Weighted Anderson clusters for a spin-(½, ½, ½, 2) Heisenberg strip with four sites, one triangle, one square and one pendant spin per cell

Each cell n ∈ ℤ has spins aₙ, bₙ, cₙ and dₙ of lengths ½, ½, ½ and 2 (ħ = 1), and

H = Σₙ [aₙ·bₙ + aₙ·cₙ + cₙ·aₙ₊₁ + aₙ·aₙ₊₁ + cₙ·dₙ + dₙ·cₙ₊₁].

Bound the ground-state energy per cell, e, by sharing each coupling among its copies in a finite cluster, equally and then optimally.

Gaps come from the printed, rounded bounds.

If the translates of K add up to H, then e is at least K's lowest level. All bounds are verified and rounded outwards. On the consecutive sites d₁, a₂, b₂, c₂, d₂, a₃ (written d₁…a₃), equal shares give

K = a₂·b₂ + a₂·c₂ + c₂·a₃ + a₂·a₃ + c₂·d₂ + d₁·c₂.

The lowest sectors of K begin at −2.946 for total spin 2 (16 multiplets), −3.445 for 3 (15), −3.6315 for 4 (11) and −2.506 for 5 (5). So e ≥ −3.632.

On c₁…a₃, equal shares give

K = a₂·b₂ + a₂·c₂ + (1/2) (c₁·a₂ + c₂·a₃ + c₁·d₁ + c₂·d₂) + a₂·a₃ + d₁·c₂.

The lowest sectors of K begin at −3.080 for total spin ½ (20 multiplets), −3.411 for 3/2 (30), −3.762 for 5/2 (31) and −3.718 for 7/2 (26). So e ≥ −3.762.

The lowest multiplet has ⟨c₁·a₂⟩ = −0.20 and ⟨c₂·a₃⟩ = 0.21; ⟨c₁·d₁⟩ = −1.46 and ⟨c₂·d₂⟩ = −1.00. To first order, moving part of a positive coupling to a copy with a higher mean raises the level. Optimizing and rounding gives

K = a₂·b₂ + a₂·c₂ + 0.3 c₁·a₂ + 0.7 c₂·a₃ + a₂·a₃ + 0.05 c₁·d₁ + 0.95 c₂·d₂ + d₁·c₂.

The lowest sectors of K begin at −3.055 for total spin 3/2, −3.550 for 5/2, −3.595 for 7/2 and −3.490 for 9/2. So e ≥ −3.595.

Matrix-product states of bond dimension χ give e ≤ −3.150 (χ = 2), −3.399 (χ = 4), −3.443 (χ = 8) and −3.446 (χ = 16 to 48). For 9 of the 13 clusters tried, picked by their results, the table has the lower bound with equal shares, that level's total spin, and the bound with optimized shares. A gap is the distance to −3.446 as a fraction of |e| ≈ 3.446.

cluster | spins | states | equal shares | total spin | gap | optimized | gap | time
d₁…a₃ | 6 | 400 | −3.632 | 4 | 5.4% | −3.632 | 5.4% | 0.01 s
d₁…b₃ | 7 | 800 | −3.566 | 7/2 | 3.5% | −3.566 | 3.5% | 0.02 s
a₁…d₂ | 8 | 1600 | −3.812 | 3 | 11% | −3.654 | 6.0% | 0.09 s
b₁…a₃ | 8 | 1600 | −3.762 | degenerate | 9.2% | −3.595 | 4.3% | 0.07 s
c₁…b₃ | 8 | 1600 | −3.786 | 3 | 9.9% | −3.566 | 3.5% | 0.08 s
d₁…c₃ | 8 | 1600 | −3.786 | 3 | 9.9% | −3.566 | 3.5% | 0.08 s
a₁…a₃ | 9 | 3200 | −3.676 | 7/2 | 6.7% | −3.532 | 2.5% | 0.2 s
d₁…a₄ | 10 | 16000 | −3.523 | 11/2 | 2.2% | −3.480 | 0.99% | 0.4 s
a₁…c₃ | 11 | 12800 | −3.742 | 5/2 | 8.6% | −3.506 | 1.7% | 0.8 s

So −3.480 ≤ e ≤ −3.446. The lower bound comes from the row d₁…a₄, by a separate certificate that is not printed. The cluster a₁…d₂, which cuts c₀·a₁, a₀·a₁, d₀·c₁ on the left and c₂·a₃, a₂·a₃, d₂·c₃ on the right, leaves an optimized gap of 0.208, which is 1.7 times the 0.120 of c₁…b₃, which cuts a₁·c₁, a₁·a₂, d₀·c₁ on the left and a₃·c₃, a₃·a₄, d₂·c₃ on the right.

On d₁…a₄, the rounded shares below, listed from left to right, prove e ≥ −3.481. This cluster's −3.480 in the table above uses the shares before rounding. At the optimum, some state of the lowest level gives all copies of a term one mean. The means are uncertified.

term | copies' means at equal shares | new shares | common mean at the optimum | trial state
aₙ·bₙ | −0.68, −0.61 | 0.15, 0.85 | −0.623 | −0.643
aₙ·cₙ | −0.11, −0.06 | 0.47, 0.53 | −0.120 | −0.123
cₙ·aₙ₊₁ | −0.07, −0.22 | 0.76, 0.24 | −0.120 | −0.123
aₙ·aₙ₊₁ | −0.18, −0.23 | 0.55, 0.45 | −0.167 | −0.125
cₙ·dₙ | −1.21, −1.23 | 0.63, 0.37 | −1.226 | −1.217
dₙ·cₙ₊₁ | −1.24, −1.21 | 0.61, 0.39 | −1.223 | −1.217

With coupling J on dₙ·cₙ₊₁, the cluster c₁…a₃ has these rounded best shares. The upper bounds use χ ≤ 16.

J | equal-share bound | shares of cₙ·aₙ₊₁ | cₙ·dₙ | e ≥ | e ≤
0.25 | −2.831 | 0.4, 0.6 | 0.2, 0.8 | −2.771 | −2.652
0.5 | −3.108 | 0.4, 0.6 | 0.1, 0.9 | −3.012 | −2.883
1.5 | −4.466 | 0.25, 0.75 | 0, 1 | −4.249 | −4.083
2 | −5.190 | 0.25, 0.75 | 0, 1 | −4.934 | −4.760